Effective mass along ∇x from the ground state's density, in a simple cubic lattice with space group Pm3̄m

In the infinite continuum, H = −∇² + (∇²√ρ)/√ρ has ground state √ρ, where

ρ = 1 + 0.2 C₁ − 0.35 C₂ − 0.06 C₃
C₁ = cos x + cos y + cos z
C₂ = cos x cos y cos z
C₃ = cos 2x + cos 2y + cos 2z

For small k along ∇x the lowest band is φ|k|². Bound φ = m/m*, which is also a mean-field condensate's superfluid fraction at this density.

Bounds are rounded outwards (lower ones down, upper ones up). Percentages come from the printed numbers.

For periodic u, the state √ρ exp(iκ(x + u)) has energy κ²J, where J = ⟨ρ|∇(x + u)|²⟩ is a mean over the cell. The best u is exact to order κ², so φ = min J. Subdividing the cell proves 0.26 ≤ ρ ≤ 1.39, so φ ≥ 0.26. By Cauchy–Schwarz, any conserved current also gives a lower bound. A uniform one gives φ ≥ 1/⟨1/ρ⟩ ≥ 0.89, and straight streamlines (Leggett) the mean of each line's harmonic mean, φ ≥ 0.95. At fixed x, ρ averages to 1 + 0.2 cos x − 0.06 cos 2x, so the best u(x) gives the harmonic mean of that, φ ≤ 0.976.

Any u has a residual r = ∇·ρ∇(x + u), and correcting it would lower J by exactly ⟨r (−∇·ρ∇)⁻¹ r⟩. Replacing ρ there by its extremes puts the minimum between J − R/0.26 and J − R/1.39, where R = ⟨r (−∇²)⁻¹ r⟩. These 14 waves are needed, with −∇²f = tf:

wave | t | mean square
f₁ = sin x | 1 | 1/2
f₂ = sin x cos y cos z | 3 | 1/8
f₃ = sin 2x | 4 | 1/2
f₄ = sin x cos y + sin x cos z | 2 | 1/2
f₅ = sin 2x cos y + sin 2x cos z | 5 | 1/2
f₆ = sin x cos 2y + sin x cos 2z | 5 | 1/2
f₇ = sin 2x cos y cos z | 6 | 1/8
f₈ = sin x cos 2y cos z + sin x cos y cos 2z | 6 | 1/4
f₉ = sin 2x cos 2y + sin 2x cos 2z | 8 | 1/2
f₁₀ = sin 3x | 9 | 1/2
f₁₁ = sin 3x cos y cos z | 11 | 1/8
f₁₂ = sin x cos 3y cos z + sin x cos y cos 3z | 11 | 1/4
f₁₃ = sin 2x cos 2y cos 2z | 12 | 1/8
f₁₄ = sin 4x | 16 | 1/2

∇x·∇C₁ = −f₁, ∇x·∇C₂ = −f₂ and ∇x·∇C₃ = −2 f₃. So u = 0 has r = −0.2 f₁ + 0.35 f₂ + 0.12 f₃ and R = 0.2²×(1/2)/1 + 0.35²×(1/8)/3 + 0.12²×(1/2)/4 ≈ 0.02690, giving 0.896 ≤ φ ≤ 0.981, which gains nothing from below. Next vary u in f₁, f₂ and f₃.

−∇·(C₁∇f₁) = f₃ + f₄
−∇·(C₂∇f₁) = f₇
−∇·(C₃∇f₁) = (1/2) f₁ + f₆ + (3/2) f₁₀
−∇·(C₁∇f₂) = f₄ + 2 f₇ + 2 f₈
−∇·(C₂∇f₂) = (1/4) f₃ + (1/2) f₉ + (3/4) f₁₃
−∇·(C₃∇f₂) = (1/2) f₂ + (5/2) f₁₁ + (5/2) f₁₂
−∇·(C₁∇f₃) = f₁ + 4 f₅ + 3 f₁₀
−∇·(C₂∇f₃) = f₂ + 3 f₁₁
−∇·(C₃∇f₃) = 4 f₉ + 4 f₁₄

With coefficients c₁, c₂ and c₃, J = 1 + 0.2 c₁ − 0.0875 c₂ − 0.12 c₃ + 0.485 c₁² + 0.2 c₁c₃ + 0.37125 c₂² − 0.0875 c₂c₃ + 2 c₃². Near its minimum, u = −0.22 f₁ + 0.12 f₂ + 0.04 f₃ has J ≈ 0.97054 and
r = 0.0054 f₁ + 0.0076 f₂ + 0.0145 f₃ + 0.02 f₄ − 0.032 f₅ − 0.0132 f₆ − 0.125 f₇ − 0.048 f₈ + 0.0306 f₉ − 0.0438 f₁₀ + 0.06 f₁₁ + 0.018 f₁₂ + 0.0315 f₁₃ + 0.0096 f₁₄.
Then R ≈ 0.000911 (its largest parts being 36% from f₇, 12% from f₁₀ and 11% from f₅), so 0.9670 ≤ φ ≤ 0.9699. The best u has the symmetry of ∇x·∇ρ, and all such waves up to a cutoff give:

symmetrized waves in u | J ≤ | φ ≥ | φ ≤ | width/(1 − φ) | time
4 with t ≤ 4 | 0.9705 | 0.9672 | 0.9699 | 8.8% | 66 ms
9 with t ≤ 8 | 0.96978 | 0.96862 | 0.96957 | 3.1% | 4 ms
22 with t ≤ 14 | 0.96946 | 0.96929 | 0.96943 | 0.46% | 1 ms
49 with t ≤ 26 | 0.969402 | 0.969387 | 0.969400 | 0.042% | 2 ms
111 with t ≤ 49 | 0.96939652 | 0.96939600 | 0.96939642 | 0.0014% | 18 ms

So 1.03156972 ≤ m*/m ≤ 1.03157018. Second order in ρ − 1 gives 1 − 0.02690, which is provably too high, by about 12% of 1 − φ.

Changing the modulation gives:

ρ | second order | certified φ
1 + 0.1 C₁ − 0.175 C₂ − 0.03 C₃ | 0.9933 | [0.9929, 0.9930]
1 − 0.1 C₁ + 0.175 C₂ + 0.03 C₃ | 0.9933 | [0.9934, 0.9935]
1 − 0.35 C₂ − 0.06 C₃ | 0.9931 | [0.9925, 0.9926]
1 + 0.2 C₁ − 0.06 C₃ | 0.9782 | [0.9752, 0.9753]
1 + 0.2 C₁ − 0.35 C₂ | 0.9749 | [0.9740, 0.9741]